A four-state model of the electron repulsion of germane, bounded by hand

Germane, GeH₄, is a regular tetrahedron with twofold axes x, y and z. It has Ge–H = 1.54 Å. Take the Coulomb Hamiltonian Ĥ of 8 electrons (28 more are frozen) in 8 orbitals: 4a₁² 4t₂⁶ of Hartree–Fock (RHF) in cc-pVDZ, and the 4 virtual combinations closest to the STO-3G space. A is the electron repulsion, Σ1/r_ij over pairs of the 8 active electrons (in Eh).

Keep only the RHF determinant Φ and the normalized parts 4t₂² → 5t₂² of ĤΦ, 4t₂ → 5t₂ of AΦ and 4t₂² → 5a₁ 5t₂ of ĤΦ. In that order, rounding defines a finite model. With rows separated by semicolons, the energy above Φ's, in 0.01 Eh, is
H = [0, 16, 0, 11; 16, 126, 7, −11; 0, 7, 69, −5; 11, −11, −5, 129],
and A = 8.4623 + 0.01B, with
B = [0, 16, 38, 11; 16, 45, 31, −11; 38, 31, 28, −5; 11, −11, −5, 44].
Enclose ⟨B⟩ in the lowest eigenvector ψ of H, whose eigenvalue is E₀. Bounds are rounded outwards.

The bounds on s² and 2sΔ, and the second proof's energy U, are rounded up before they are used. Widths and the percentage come from the printed numbers.

Without its first row and column, H has Gershgorin discs that start at 126 − 7 − 11 = 108, 69 − 7 − 5 = 57 and 129 − 11 − 5 = 113. By interlacing, its second eigenvalue is at least β = 57. The discs of B give −65 ≤ B ≤ 103. A trial vector with mean energy U and variance σ² is within an angle of ψ whose sine s obeys s² ≤ σ²/(σ² + (β − U)²). If B has mean b and variance Δ² in it, splitting ψ along and across it gives b − 2sΔ − s²(b + 65) ≤ ⟨B⟩ ≤ b + 2sΔ + s²(103 − b).

Φ itself has U = b = 0, σ² = 16² + 11² = 377 and Δ² = 16² + 38² + 11² = 1821. So s² ≤ 377/(377 + 57²) ≈ 0.104, 2sΔ ≤ 27.6, and ⟨B⟩ lies in [−35, 39].

First-order perturbation theory gives (1, −16/126, 0/69, −11/129), and 20 times that rounds to v = (20, −3, 0, −2). Then v·v = 413, Hv = (−70, −36, −11, −5) and Bv = (−70, 207, 677, 165), so U = −1282/413 ≈ −3.10412, σ² = 6342/413 − U² ≈ 5.7204, b = −2351/413 ≈ −5.692 and Δ² = 533303/413 − b² ≈ 1259. So s² ≤ 5.7204/(5.7204 + 60.104²) ≈ 0.00159, 2sΔ ≤ 2.83, and ⟨B⟩ lies in [−8.7, −2.6].

Correcting each entry but the first by its residual over H_ii − U gives (20, −3 + 45.3/129.1, 11/72.1, −2 + 11.2/132.1), and 5 times that rounds to v = (100, −13, 1, −10). Then v·v = 10270, Hv = (−318, 79, 28, −52) and Bv = (−280, 1156, 3475, 798), so U = −32279/10270 ≈ −3.143038, σ² = 110853/10270 − U² ≈ 0.91518, b = −47533/10270 ≈ −4.628 and Δ² = 14127165/10270 − b² ≈ 1354. So s² ≤ 0.91518/(0.91518 + 60.143²) ≈ 0.000253, 2sΔ ≤ 1.18, and ⟨B⟩ lies in [−5.9, −3.4].

A second proof needs no gap. If H + λB − L is positive, its mean in ψ gives λ⟨B⟩ ≥ L − E₀ ≥ L − U, with U = −3.143 from the last v. Each L is just under the lowest eigenvalue of H + λB, found numerically, at the best of 12 round λ of each sign. For λ = 0.02 and L = −3.2535 that matrix is [3.2535, 16.32, 0.76, 11.22; 16.32, 130.1535, 7.62, −11.22; 0.76, 7.62, 72.8135, −5.1; 11.22, −11.22, −5.1, 133.1335]. Eliminating from the last row up, exactly but shown rounded, leaves [2.30792, 17.26558, 1.18981; 17.26558, 129.20792, 7.19019; 1.18981, 7.19019, 72.61813], then [2.28843, 17.14777; 17.14777, 128.49599], and finally 2.28843 − 17.14777²/128.49599 ≈ 6×10⁻⁵. All pivots are positive, so ⟨B⟩ ≥ (−3.2535 + 3.143)/0.02 = −5.525.

For λ = −0.02 and L = −3.0603 that matrix is [3.0603, 15.68, −0.76, 10.78; 15.68, 128.1603, 6.38, −10.78; −0.76, 6.38, 71.5003, −4.9; 10.78, −10.78, −4.9, 131.1803]. Eliminating from the last row up, exactly but shown rounded, leaves [2.17443, 16.56587, −0.35733; 16.56587, 127.27443, 5.97733; −0.35733, 5.97733, 71.31727], then [2.17264, 16.59582; 16.59582, 126.77345], and finally 2.17264 − 16.59582²/126.77345 ≈ 0.0001. All pivots are positive, so ⟨B⟩ ≤ (−3.0603 + 3.143)/(−0.02) = −4.135.

The second proof's interval is 1.8 times narrower than the first proof's best. Together they put ⟨B⟩ in [−5.525, −4.135], and this model's ⟨A⟩ in [8.40705, 8.42095] Eh. Diagonalization (uncertified) gives E₀ = −3.1499, a second eigenvalue of 67.9 against β = 57, and ⟨B⟩ = −4.835, of whose size the width is 29%. With all ¹A states of these orbitals, ⟨A⟩ would be 8.373; the bounds cover neither the truncation nor the rounding.